Pair binding on a seven-site cluster with 10 bonds in the repulsive Hubbard model, over a range of U

The seven sites have one orbital each, and the 10 bonds are 1–2–3–4–5–6, 1–6, 1–7, 2–5, 3–6 and 4–7. The Hamiltonian is H = −t Σ hᵢⱼ + U Σ nᵢ↑nᵢ↓, where hᵢⱼ = Σσ (c†ᵢσ cⱼσ + h.c.) hops along a bond. Here t = 1, so energies are in units of t.

E(N) is the lowest energy of this finite model with N electrons, and Δ = E(10) + E(8) − 2E(9) is negative when a pair binds. What is its sign throughout 2 ≤ U ≤ 6?

Lower bounds are rounded down, intervals where Δ's sign is proved are rounded inwards, and those that contain a change of sign outwards. Percentages come from the printed intervals.

The one-electron levels are −2.903, −0.806, −0.732, 0 (twice), 1.709 and 2.732, so nine free electrons leave an open shell, with three in the two orbitals at 0. Values on a grid prove nothing in between, but each E is a minimum of functions linear in U, and so is concave. It therefore lies above the chord through any two lower bounds, between their points, and below the straight line ⟨H(U)⟩ of any one trial state, whose slope is that state's number of doubly occupied sites. The lower bounds below come from verified Cholesky factorizations (the numbers of multiplets are 1225 for N = 8, 735 for N = 9 and 441 for N = 10; 3.4 s in all), and the lines from the lowest state at each point, rounded upwards.

U | E(8) ≥ | line above E(8) | E(9) ≥ | line above E(9) | E(10) ≥ | line above E(10)
2 | −5.1459 | −8.5621 + 1.7082U | −3.5054 | −8.6185 + 2.5566U | −1.8832 | −8.6759 + 3.3964U
2.5 | −4.3089 | −8.4111 + 1.641U | −2.2417 | −8.49 + 2.4994U | −0.1960 | −8.5796 + 3.3536U
3 | −3.5039 | −8.2436 + 1.58U | −1.0052 | −8.3467 + 2.4472U | 1.4711 | −8.4747 + 3.3153U
3.5 | −2.7280 | −8.0648 + 1.5249U | 0.2064 | −8.1937 + 2.4001U | 3.1201 | −8.3649 + 3.2815U
4 | −1.9782 | −7.879 + 1.4753U | 1.3956 | −8.0353 + 2.3578U | 4.7532 | −8.2531 + 3.2517U
4.5 | −1.2519 | −7.6899 + 1.4307U | 2.5649 | −7.8753 + 2.3201U | 6.3723 | −8.1419 + 3.2254U
4.8 | −0.8264 | −7.5761 + 1.4063U | 3.2578 | −7.7798 + 2.2996U | 7.3377 | −8.0761 + 3.2113U
5 | −0.5467 | −7.5005 + 1.3908U | 3.7164 | −7.7167 + 2.2867U | 7.9791 | −8.0329 + 3.2025U
5.5 | 0.1396 | −7.3133 + 1.3551U | 4.8522 | −7.5618 + 2.2572U | 9.5752 | −7.9273 + 3.1823U
6 | 0.8090 | −7.1302 + 1.3233U | 5.9741 | −7.4121 + 2.2311U | 11.1618 | −7.8258 + 3.1647U

The lines above E(9) from U = 5.5 and 6 meet at U ≈ 5.73563, at a height of 5.3847. The rival chord, under the mean of E(8) and E(10), is at 5.3890 there and clears both ends too, so Δ > 0 on that whole interval. Between U = 2.5 and 2, the chord under E(9) minus the line −8.49535 + 2.4973U above the mean of E(8) and E(10) goes from 0.0104 to −0.00465, which gives Δ < 0 from 2.5 down to 2.155. Between U = 5.5 and 5, the chord under the mean of E(8) and E(10) minus the line −7.5618 + 2.2572U above E(9) goes from 0.0046 to −0.0080, which gives Δ > 0 from 5.5 down to 5.32. The points were chosen one at a time, each near the middle of a stretch that was still open, skipping any where Δ is numerically near 0 at both ends. Using every interval's chords and the lines from its two ends, they decide this much:

point added | proved | share of the range left open
2 and 6 | Δ < 0 on (2, 2.04); Δ > 0 on (5.93, 6) | 97%
4 | Δ < 0 on (2, 2.08) and (3.92, 4.1); Δ > 0 on (5.84, 6) | 90%
3 | Δ < 0 on (2, 2.17), (2.8, 3.23) and (3.8, 4.1); Δ > 0 on (5.84, 6) | 74%
5 | Δ < 0 on (2, 2.17), (2.8, 3.23) and (3.8, 4.17); Δ > 0 on (5.72, 6) | 69%
4.5 | Δ < 0 on (2, 2.17), (2.8, 3.23) and (3.8, 4.68); Δ > 0 on (5.72, 6) | 56%
5.5 | Δ < 0 on (2, 2.17), (2.8, 3.23) and (3.8, 4.68); Δ > 0 on (5.32, 6) | 46%
2.5 | Δ < 0 on (2, 3.23) and (3.8, 4.68); Δ > 0 on (5.32, 6) | 30%
3.5 | Δ < 0 on (2, 4.68); Δ > 0 on (5.32, 6) | 16%
4.8 | Δ < 0 on (2, 4.95); Δ > 0 on (5.32, 6) | 9.3%

Δ changes sign somewhere in 4.95 ≤ U ≤ 5.32. Repulsion alone thus binds a pair here: at U = 3, two copies of the cluster gain at least 0.0220 (in units of t) by holding 8 and 10 electrons instead of 9 each.